Two-photon Rabi model: which of two sectors lies lower

A doublet (σz = ±1, σ₊ = σ₋† = |↑⟩⟨↓|) couples to an untruncated oscillator a. In units of a's quantum,
H = a†a + 0.1σz + 0.3(a² + a†²)(σ₊ + σ₋).
E₁ is the lowest energy among the states that H connects to |0,↓⟩ (no quanta), and E₂ the same for |1,↑⟩. Enclose E₂ − E₁.

Bounds are rounded outwards (lower ones down, upper ones up), and pivots are rounded down. Gaps come from the printed numbers.

First sector. a²σ₊ annihilates |0,↓⟩, and a†²σ₊ and a†²σ₋ alternately generate |0,↓⟩, |2,↑⟩, |4,↓⟩, |6,↑⟩, |8,↓⟩, …. In this chain d(n) = ⟨n|H|n⟩ and β(n) = ⟨n−1|H|n⟩², counting sites from 0.
|4j,↓⟩: d(2j) = 4j − 0.1, β(2j) = 0.09(4j)(4j−1).
|4j+2,↑⟩: d(2j+1) = (4j+2) + 0.1 = 4j + 2.1, β(2j+1) = 0.09(4j+2)(4j+1).
Thus d = −0.1, 2.1, 3.9, 6.1, 7.9, 10.1, 11.9, 14.1, … and β = 0, 0.18, 1.08, 2.7, 5.04, 8.1, 11.88, 16.38, ….

Second sector. a²σ₋ annihilates |1,↑⟩, and a†²σ₋ and a†²σ₊ alternately generate |1,↑⟩, |3,↓⟩, |5,↑⟩, |7,↓⟩, |9,↑⟩, ….
|4j+1,↑⟩: d(2j) = (4j+1) + 0.1 = 4j + 1.1, β(2j) = 0.09(4j+1)(4j).
|4j+3,↓⟩: d(2j+1) = (4j+3) − 0.1 = 4j + 2.9, β(2j+1) = 0.09(4j+3)(4j+2).
Thus d = 1.1, 2.9, 5.1, 6.9, 9.1, 10.9, 13.1, 14.9, … and β = 0, 0.54, 1.8, 3.78, 6.48, 9.9, 14.04, 18.9, ….

In the first sector, ψ = (50, −11, 3, −1) has Σψ² = 2631 and Σdψ² = −250 + 254.1 + 35.1 + 6.1 = 45.3, and the links subtract 2(550√0.18 + 33√1.08 + 3√2.7) ≥ 545.1, so ⟨H⟩ ≤ (45.3 − 545.1)/2631 ≤ −0.189. For any weight q > 0, a link can lower the energy by at most qψ(n)² + (β/q)ψ(n−1)², by a completed square. So H ≥ diag R, with R(n) = d(n) − q(n) − β(n+1)/q(n+1) and q(0) = 0. In the second sector, q(2j) = 0.625(4j+1) and q(2j+1) = 0.625(4j+3) give, for n ≥ 1,
R(2j) = 4j + 1.1 − 0.625(4j+1) − 0.144(4j+2) = 0.924j + 0.187,
R(2j+1) = 4j + 2.9 − 0.625(4j+3) − 0.144(4j+4) = 0.924j + 0.449.
Beyond site 3, R(n) ≥ R(4) = 2.035 ≥ x = 0.767, so there the pivots of H − x, eliminated inwards by p(n) = d(n) − x − β(n+1)/p(n+1), are at least q(n). From q(4) = 5.625, rounding down:
p(3): 6.133 − 6.48/5.625 → 4.981
p(2): 4.333 − 3.78/4.981 → 3.574
p(1): 2.133 − 1.8/3.574 → 1.629
p(0): 0.333 − 0.54/1.629 → 0.001
All are positive, so E₂ ≥ 0.767 > −0.189 ≥ E₁.

Conversely, for E₂, ψ = (20, −9, 3, −1) has Σψ² = 491 and Σdψ² = 440 + 234.9 + 45.9 + 6.9 = 727.7, and the links subtract 2(180√0.54 + 27√1.8 + 3√3.78) ≥ 348.65, so ⟨H⟩ ≤ (727.7 − 348.65)/491 ≤ 0.772. For E₁, q(2j) = 0.8(4j) and q(2j+1) = 0.8(4j+2) give
R(2j) = 4j − 0.1 − 0.8(4j) − 0.1125(4j+1) = 0.35j − 0.2125,
R(2j+1) = 4j + 2.1 − 0.8(4j+2) − 0.1125(4j+3) = 0.35j + 0.1625.
Beyond site 3, R(n) ≥ R(4) = 0.4875 ≥ x = −0.192, and from q(4) = 6.4:
p(3): 6.292 − 5.04/6.4 → 5.504
p(2): 4.092 − 2.7/5.504 → 3.601
p(1): 2.292 − 1.08/3.601 → 1.992
p(0): 0.092 − 0.18/1.992 → 0.001
Hence 0.956 ≤ E₂ − E₁ ≤ 0.772 + 0.192 = 0.964.

With more digits, and the two gaps' sum relative to the splitting of about 0.960:
last site kept | E₁ | E₂ | both gaps/splitting | decided | time
1 | [−0.193, −0.178] | [0.755, 0.839] | 0.10 | yes | 5 ms
2 | [−0.1907, −0.1888] | [0.765, 0.783] | 0.021 | yes | 5 ms
3 | [−0.19044, −0.19021] | [0.7682, 0.7715] | 0.0037 | yes | 7 ms
4 | [−0.190410, −0.190382] | [0.76899, 0.76950] | 5.6e-4 | yes | 7 ms
5 | [−0.1904059, −0.1904026] | [0.769103, 0.769181] | 8.5e-5 | yes | 6 ms
So 0.959505 ≤ E₂ − E₁ ≤ 0.959587 from the last row, against 1.2 without the coupling. The last row's upper states have ⟨a†a⟩ ≈ 0.103 and ⟨σz⟩ ≈ −0.913, against ⟨a†a⟩ ≈ 1.44 and ⟨σz⟩ ≈ 0.666 (uncertified).

With the couplings scaled by λ:
λ | E₂ − E₁
0.25 | [1.18, 1.19]
0.5 | [1.14, 1.15]
0.75 | [1.07, 1.08]
1 | [0.959, 0.960]
1.25 | [0.795, 0.796]
1.5 | [0.530, 0.531]